The dipole moment μ_z of tetrahydrothiophene from density matrices under an energy cap

Tetrahydrothiophene, C₄H₈S, has the SMILES C1CCSC1, whose order numbers its heavy atoms. The conformer taken has these (x, y, z) in Å and their images under (x, y) → (−x, −y): C1 (−0.27, −0.72, 0.71), C3 (−0.15, 1.33, −0.63), S4 (0, 0, −1.84), H on C1 (0.12, −1.31, 1.56), H on C1 (−1.36, −0.70, 0.79), H on C3 (0.49, 2.17, −0.92), H on C3 (−1.19, 1.68, −0.59). Ĥ is the Coulomb Hamiltonian of 8 electrons (40 more are frozen) in 8 orbitals: 10b² 12a² 13a² 11b² of Hartree–Fock (RHF) in cc-pVDZ, and the span of their 4 most occupied MP2 natural virtuals. Its rounded integrals define a finite-basis problem, not the continuum one. Energies are in mEh, with totals counted from E(RHF) = −553.671 Eh. The Fock levels are 10b −481 (30% on S4), 12a −479 (45% on H), 13a −417 (63% on S4), 11b −326 (87% on S4), 12b 326 (56% on S4), 14a 517, 13b 723 and 15a 739. Percentages are uncertified weights of orbitals on atoms (all H together) and, below, of vectors in excitations i → a of the RHF determinant (only the largest are listed).

ψ is the lowest of 900 ¹A states (in C₂), and A is the dipole moment μ_z, Σqz over all charges q, about the centre of nuclear charge (in D). Operators are projected on these states. Enclose ⟨A⟩ in ψ by semidefinite programs over the 580 elements of the one- and two-electron density matrices, given the electron number N, the spin S and an upper bound U on the energy. Bounds are rounded outwards. Widths are taken from the printed bounds; other table entries, intermediate steps and diagnostics use unrounded values.

The one-electron matrix of A has the rounded eigenvalues −4.41, −1.39, 2.44, 3.06, 5.49, 6.7, 6.87, 7.55, and the frozen electrons add −7.14. Filling the unrounded ones from either end with 4 pairs gives A₋ = −7.8 ≤ A ≤ A₊ = 46.1. Shell by shell, RHF gives −7.145 (frozen electrons) − 2×0.381 (10b) − 2×4.386 (12a) + 2×4.109 (13a) + 2×5.288 (11b) ≈ 2.11. Every state has ⟨O†O⟩ ≥ 0 for O ~ aa (D), a†a† (Q) and a†a (G), and ⟨O†O + OO†⟩ ≥ 0 for aaa (T1) and a†aa (T2). For O ~ a†a that keep its spin and spatial symmetry, the eigenstate ψ also obeys 12 Brillouin equations ⟨[Ĥ, O]⟩ = 0 (B) and, being the lowest, stability, ⟨[O†, [Ĥ, O]]⟩ ≥ 0 (St). So ⟨A⟩ lies between the extremes of A over all density matrices that pass these tests and have ⟨Ĥ⟩ ≤ U; no gap is needed. With U = −42.80, from full CI, verified dual solutions give these intervals, whose widths are in units of 0.227, the distance from RHF's 2.113 to the uncertified true 2.340:
conditions | largest block | seconds | energy ≥ | ⟨A⟩ | width
D and occupations ≤ 2 | 20 | 0.44 | −1407 | [−7.5, 20.2] | 120
DQ | 20 | 0.56 | −190 | [−1.0, 9.0] | 44
DQG | 32 | 1.7 | −48.9 | [1.4, 3.4] | 8.8
DQG + B | 32 | 1.5 | −48.9 | [2.23, 2.64] | 1.8
DQG + T1 + T2 | 256 | 77 | −42.872 | [2.23, 2.45] | 0.97
DQG + T1 + T2 + B | 256 | 76 | −42.872 | [2.321, 2.362] | 0.18

B removes 80% of the DQG width. It cannot raise the energy bound, since the relaxed set is closed under orbital rotations. T1 and T2 take the distance from that bound to U from 6.1 to 0.072, for which a square-root law predicts a width of 2×√(0.072/6.1) ≈ 0.22; it is 0.22. Keeping occupations between 0 and 2, DQG + B gives [2.18, 2.83] without D, [2.22, 2.71] without Q and [2.0, 7.1] without G.

On states of this N and S, with the squares O†O sorted by O's spin, the DQG certificates read, with rounded multipliers, A − 1.4 ⪰ 0.0744(U − Ĥ) + squares, whose mean in ψ includes 55% from singlet G, 16% from triplet G and 14% from singlet D; and 3.4 − A ⪰ 0.0810(U − Ĥ) + squares, whose mean in ψ includes 60% from singlet G, 14% from triplet G and 11% from singlet D. DQG's extreme one-electron density matrices (uncertified) differ most in:
element | of A | at the minimum | in ψ | at the maximum
10b–12b | 2.65 | −0.050 | 0.028 | 0.128
13a–14a | 2.15 | −0.053 | 0.003 | 0.053
11b–13b | 2.25 | −0.055 | −0.008 | 0.029
10b | −0.38 | 1.987 | 1.988 | 1.973
The minimum has |⟨[Ĥ, O]⟩| = 130 for the rotation of 10b into 12b, and a violated doublet T2 condition, led by a†(12b) a(12b) a(13a). The maximum has |⟨[Ĥ, O]⟩| = 150 for the rotation of 10b into 12b, and a violated doublet T2 condition, led by a†(12b) a(12b) a(13a).

Looser caps give these intervals, beside the extremes over genuine states under the same cap:
cap U | all ¹A states (uncertified) | DQG | DQG + B | DQG + B + St
none | – | [−7.8, 46.1] | [0.9, 43.1] | [1.3, 25.6]
0 (RHF) | [−0.02, 5.0] | [−0.2, 5.3] | [2.0, 3.4] | [2.0, 3.4]
−42.0 (CISD) | [2.00, 2.69] | [1.4, 3.5] | [2.22, 2.66] | [2.22, 2.66]
−42.80 (full CI) | [2.317, 2.363] | [1.4, 3.4] | [2.23, 2.64] | [2.23, 2.64]

Under the RHF and CISD caps, DQG + B gives a narrower interval than perfect knowledge of which density matrices belong to states would. With no cap, B and St leave 45% of DQG's interval, and B alone 78%. The RHF value, 2.1127, is first excluded by DQG + B, and DQG + T1 + T2 + B proves that correlation in this space raises ⟨A⟩ by 0.208 to 0.250 D. ⟨A⟩ is positive, as DQG is the first to prove.